Casimir inequalities for the spin-3/2 Heisenberg J₁–J₂ chain

Each site n ∈ ℤ has a spin Sₙ of length 3/2 (ħ = 1), and

H = Σₙ [Sₙ·Sₙ₊₁ − Sₙ·Sₙ₊₂].

Bound the ground-state energy per site, e, in exact rationals by adding angular momenta.

Bounds and percentage ranges are rounded outwards (lower ends down, upper ends up). The gap and percentages come from the printed bounds.

Averaged over n, let x = ⟨Sₙ·Sₙ₊₁⟩ and y = ⟨Sₙ·Sₙ₊₂⟩, so that e = x − y. A block here is two groups of spins, with one coupling inside each and one between them. The pairs in a group of total length A add up to [A(A + 1) − Σs(s + 1)]/2, and groups of lengths A ≥ B have a scalar product in [−B(A + 1), AB]. A block's lowest level is a linear inequality on the means, and a linear program combines these.

Single bonds give x ≥ −15/4 and y ≤ 9/4, so e ≥ −15/4 − 9/4 = −6.

Blocks of three spins:
- S₂·(S₁ + S₃) ≥ −3/2×(3 + 1), so x ≥ −3 (the last optimum had −15/4).
Then e = x − y ≥ −3 − 9/4 = −21/4 = −5.25. An optimal point is x = −3, y = 9/4. Such blocks of four, five or six gain nothing in x and y alone.

All two-group blocks of up to six among seven consecutive spins, with 6 unknowns, stay at −21/4.

From above, take products of blocks in which two groups at full length are coupled to their least total spin. The projection theorem gives the moments, and a bond between blocks has their product. Periods of 1, 2, 3, 4 and 6 sites were searched.
- Single spins, repeated every two sites: point S₁ up and S₂ down. Then x = −9/4 and y = 9/4, so e ≤ −9/2 = −4.5.
- Pairs: nothing lower was found.
- Up to four spins: nothing lower was found.

Numerically, locally translation-invariant density matrices on 5 spins certify e ≥ −5.062 (0.4 s), and a matrix-product state of bond dimension 32 certifies e ≤ −4.890 (0.8 s). The gap between the rational bounds −21/4 and −9/2 is 0.750, about 15% of |e| ≈ 4.890. By the numerical bounds, the rational lower bound's own error is 25 to 48% of that gap.

The matrix-product state has x = −2.740 and y = 2.150 (uncertified). Its excess over −21/4, which includes its own error, is the sum of each inequality's slack times its multiplier:

inequality | slack | multiplier | product
x ≥ −3 | 0.260 | 1 | 0.260
y ≤ 9/4 | 0.100 | 1 | 0.100

These products, from the rounded means, add up to 0.360.